Model of an ion on its carrier and first blue sideband with a Stark term: lowest level of a sector

A doublet (σz = ±1, σ₊ = σ₋† = |↑⟩⟨↓|) couples to an untruncated oscillator a. In units of a's quantum,
H = a†a + 1.5σz − 0.5σz a†a + 0.5(σ₊ + σ₋) + 0.4(a†σ₊ + aσ₋).
Enclose the lowest energy E among the states that H connects to |0,↑⟩ (no quanta).

Bounds are rounded outwards (lower ones down, upper ones up). Gaps, misses and percentage errors come from the printed numbers.

aσ₋ annihilates |0,↑⟩, and σ₋ and a†σ₊ alternately generate |0,↑⟩, |0,↓⟩, |1,↑⟩, |1,↓⟩, |2,↑⟩, …. In this chain d(n) = ⟨n|H|n⟩ and β(n) = ⟨n−1|H|n⟩², counting sites from 0.
|j,↑⟩: d(2j) = j + 1.5 − 0.5j = 0.5j + 1.5, β(2j) = 0.16j.
|j,↓⟩: d(2j+1) = j − 1.5 + 0.5j = 1.5j − 1.5, β(2j+1) = 0.25.
Thus d = 1.5, −1.5, 2, 0, 2.5, 1.5, 3, 3, … and β = 0, 0.25, 0.16, 0.25, 0.32, 0.25, 0.48, 0.25, ….

For any weight q > 0, a link can lower the energy by at most qψ(n)² + (β/q)ψ(n−1)², by a completed square. So H ≥ diag R, with R(n) = d(n) − q(n) − β(n+1)/q(n+1) and q(0) = 0. The weights q(2j) = 0.5j and q(2j+1) = 0.08 give
R(2j) = 0.5j + 1.5 − 0.5j − 3.125 = −1.625,
R(2j+1) = 1.5j − 1.5 − 0.08 − 0.32 = 1.5j − 1.9.
So R = −1.625, −1.9, −1.625, −0.4, −1.625, … and E ≥ R(1) = −1.9.

Now keep sites 0 to 4 exact. For the tail, q(2j) = 0.4j and q(2j+1) = 1 give
R(2j) = 0.5j + 1.5 − 0.4j − 0.25 = 0.1j + 1.25,
R(2j+1) = 1.5j − 1.5 − 1 − 0.4 = 1.5j − 2.9.
Beyond site 4, R(n) ≥ R(5) = 0.1 ≥ x = −1.6262, so there the pivots of H − x, eliminated inwards by p(n) = d(n) − x − β(n+1)/p(n+1), are at least q(n). From q(5) = 1, rounding down:
p(4): 4.1262 − 0.25/1 → 3.8762
p(3): 1.6262 − 0.32/3.8762 → 1.5436
p(2): 3.6262 − 0.25/1.5436 → 3.4642
p(1): 0.1262 − 0.16/3.4642 → 0.08
p(0): 3.1262 − 0.25/0.08 → 0.0012
All are positive, so E ≥ −1.6262. The state ψ = (32, −200, 23, −7, 1) has Σψ² = 41603 and Σdψ² = 1536 − 60000 + 1058 + 2.5 = −57403.5, and the links subtract 2(6400√0.25 + 4600√0.16 + 161√0.25 + 7√0.32) ≥ 10248.9, so ⟨H⟩ ≤ (−57403.5 − 10248.9)/41603 ≤ −1.6261.

The coupling lowers the level by S = d(1) − E ≈ 0.126. Each row is a separate certificate, whose pivots keep more digits than the worked ones.
last site kept | lower (pivots) | upper (chain cut there) | gap/S | time
1 | −1.98 | −1.58 | 3.2 | 2 ms
2 | −1.6274 | −1.6241 | 0.026 | 3 ms
3 | −1.62671 | −1.62605 | 0.0052 | 3 ms
4 | −1.6261572 | −1.6261504 | 5.4e-5 | 3 ms
5 | −1.62615278 | −1.62615246 | 2.5e-6 | 3 ms
6 | −1.6261525449 | −1.6261525405 | 3.5e-8 | 3 ms

The bound −1.9 misses by 217% of S, of which 4.5% is ⟨R⟩ − R(1) and 95.5% the dropped squares. Uncertified, ⟨a†a⟩ ≈ 0.0142 and ⟨σz⟩ ≈ −0.925.

Second-order perturbation theory about site 1 gives −1.5 − 0.25/3 − 0.16/3.5 ≈ −1.6290, which is too low by 2.3% of S.

With the couplings scaled by λ, new round weights, and the miss and S taken from each row's upper bound:
λ | bound from the least R | E | its miss/S
0.25 | −1.52625 | [−1.50806, −1.50805] | 226%
0.5 | −1.6050 | [−1.5321, −1.5320] | 228%
1.5 | −2.370 | [−1.777, −1.776] | 215%
2 | −3.030 | [−1.978, −1.977] | 221%
3 | −4.78 | [−2.51, −2.50] | 228%